The monomer–dimer gas on the martini lattice with two types of bond

The infinite martini lattice has sites A, B, C and D in each cell (r₁,r₂). With a bare letter meaning cell 0, the bonds of type 1 are the translates of A–B, A–C, A–D(0,−1), B–C and B–D(−1,0); those of type 2 are the translates of C–D. Dimers cover bonds, no two sharing a site, with activity z on type 1 and 2z on type 2, where z = 2. Bound the pressure p = lim (ln Z)/N per site.

Bounds are rounded outwards (lower ones down, upper ones up). Gaps and percentages come from the printed numbers.

By Heilmann–Lieb the matching polynomial's roots are real, with squares x ≤ 4×3 = 12, as a path continues along bonds of total weight at most 3. So p is the mean of g(x) = ½ ln(1 + 2x), whose derivatives alternate in sign. By Godsil, ⟨xᵏ⟩ counts closed walks of length 2k on the tree of self-avoiding paths, each outward step weighted by its activity over z.

From A or B, the paths of 1, 2, … steps weigh 3, 8, 16, 34, 73, and the closed walks of 2, 4, … steps 3, 3² + 2 + 2×3 = 17, 3³ + 2×3×8 + 2² + 2×3² + 16 = 113, then 805 and 5961.
From C, the paths of 1, 2, … steps weigh 4, 8, 16, 38, 78, and the closed walks of 2, 4, … steps 4, 4² + 2×2 + 2×2 = 24, 4³ + 2×4×8 + 2×2² + 2×2² + 16 = 160, then 1130 and 8288.
From D, the paths of 1, 2, … steps weigh 4, 8, 18, 36, 78, and the closed walks of 2, 4, … steps 4, 4² + 2×2 + 2×2 = 24, 4³ + 2×4×8 + 2×2² + 2×2² + 18 = 162, then 1158 and 8574.
With one ring of 3 bonds per cell, of total weight 1, the mean first departs from that on the tree of all non-reversing paths at k = 3: 277/2 − 6×1/4 = 137.

For k = 0, 1, …, the moments mₖ = ⟨xᵏ⟩ begin 1, 7/2, 41/2, 137, 1949/2, 7196, 54502, 840973/2. The means of (12 − x)xᵏ begin 17/2, 43/2, 109, 1339/2, 4498, 31850.

A Gauss, Radau or Lobatto rule replaces the spectrum by a few weighted nodes with the same moments up to order K, fixing none, one or both ends of x's range as nodes. The others are the roots of a polynomial that is orthogonal under the weight which vanishes at those ends. The rule integrates a Hermite interpolant of g, whose remainder has one sign, so rules with a node at 0 give lower bounds and the others upper bounds.
K = 1: Lobatto gives (17/24) g(0) + (7/24) g(12), so p ≥ 0.469.
   Gauss gives g(7/2), so p ≤ 1.040.
K = 2: Radau gives (33/82) g(0) + (49/82) g(41/7), so p ≥ 0.759.
   Radau gives (289/322) g(43/17) + (33/322) g(12) ≈ 0.8084 + 0.1649, so p ≤ 0.974.
K = 3: Lobatto gives (619/1744) g(0) + 0.6119 g(218/43) + (79/2384) g(12) ≈ 0 + 0.7375 + 0.0533, so p ≥ 0.790.
   Gauss, from the roots of 11x² − 87x + 79, gives 0.57815 g((87 − √4093)/22) + 0.42185 g((87 + √4093)/22) ≈ 0.3264 + 0.5673, so p ≤ 0.894.
K = 4: Radau, from the roots of 79x² − 803x + 1611, gives (140/537) g(0) + 0.4248 g(2.751) + 0.3145 g(7.414) ≈ 0 + 0.3976 + 0.4343, so p ≥ 0.831.
   Radau, from the roots of 619x² − 4463x + 3351, gives 0.53012 g(0.85137) + 0.4590935 g(6.358644) + 0.010788 g(12) ≈ 0.263540 + 0.601104 + 0.017363, so p ≤ 0.883.
K = 5: Lobatto, from the roots of 3351x² − 31642x + 56069, gives 0.2401 g(0) + 0.4022 g(2.364) + 0.3542 g(7.079) + 0.003496 g(12) ≈ 0 + 0.351 + 0.481 + 0.006, so p ≥ 0.838.
   Gauss, from the roots of 8x³ − 99x² + 303x − 127, gives 0.41413 g(0.4964) + 0.34394 g(4.124) + 0.24193 g(7.755) ≈ 0.143 + 0.383 + 0.339, so p ≤ 0.865.
K = 6: Radau, from the roots of 4445x³ − 64793x² + 267826x − 270127, gives 0.1926 g(0) + 0.32388 g(1.4920) + 0.2927 g(5.103) + 0.1908 g(7.981) ≈ 0 + 0.2238 + 0.3536 + 0.2701, so p ≥ 0.847.
   Radau, from the roots of 107695x³ − 1256047x² + 3526094x − 1294553, gives 0.3892 g(0.4308) + 0.3324 g(3.709) + 0.2773 g(7.523) + 0.001125 g(12) ≈ 0.121 + 0.354 + 0.385 + 0.002, so p ≤ 0.862.

Gaps are relative to the last row's midpoint, p ≈ 0.853, and some odd K are skipped.
K | p ≥ | p ≤ | gap/p
6 | 0.847 | 0.862 | 1.8%
7 | 0.8491 | 0.8568 | 0.90%
8 | 0.8516 | 0.8559 | 0.50%
10 | 0.8528 | 0.8542 | 0.16%
12 | 0.85320 | 0.85365 | 0.053%
14 | 0.85332 | 0.85348 | 0.019%
16 | 0.853365 | 0.853416 | 0.0060%
These rules and 16 exact moments took 0.2 s. The Mayer series begins 7/2 − 41/2 + 548/3 − 1949 ≈ −1783, with growing terms. At K = 8, knowing only x ≤ 24 gives p ≤ 0.8564, and having no ceiling p ≤ 0.8568, which multiply the gap by 1.1 and 1.2.

The covered share of the sites is ρ = ⟨zx/(1 + zx)⟩. Its derivatives in x alternate too, and the rules without the top node are Padé approximants. These are the first few.
ρ ≤ 7z/(2 + 7z) = 0.8750
ρ ≥ 49z/(14 + 82z) ≥ 0.5505
ρ ≤ (77z + 158z²)/(22 + 174z + 158z²) ≤ 0.7845
ρ ≥ (553z + 2382z²)/(158 + 1606z + 3222z²) ≥ 0.6540
ρ ≤ (56z + 365z² + 254z³)/(16 + 198z + 606z² + 254z³) ≤ 0.7404
K = 16 gives 0.70835 ≤ ρ ≤ 0.70876. The Bethe approximation, which ignores rings, gives p ≈ 0.8595, and that lies 0.71% of p above the upper bound.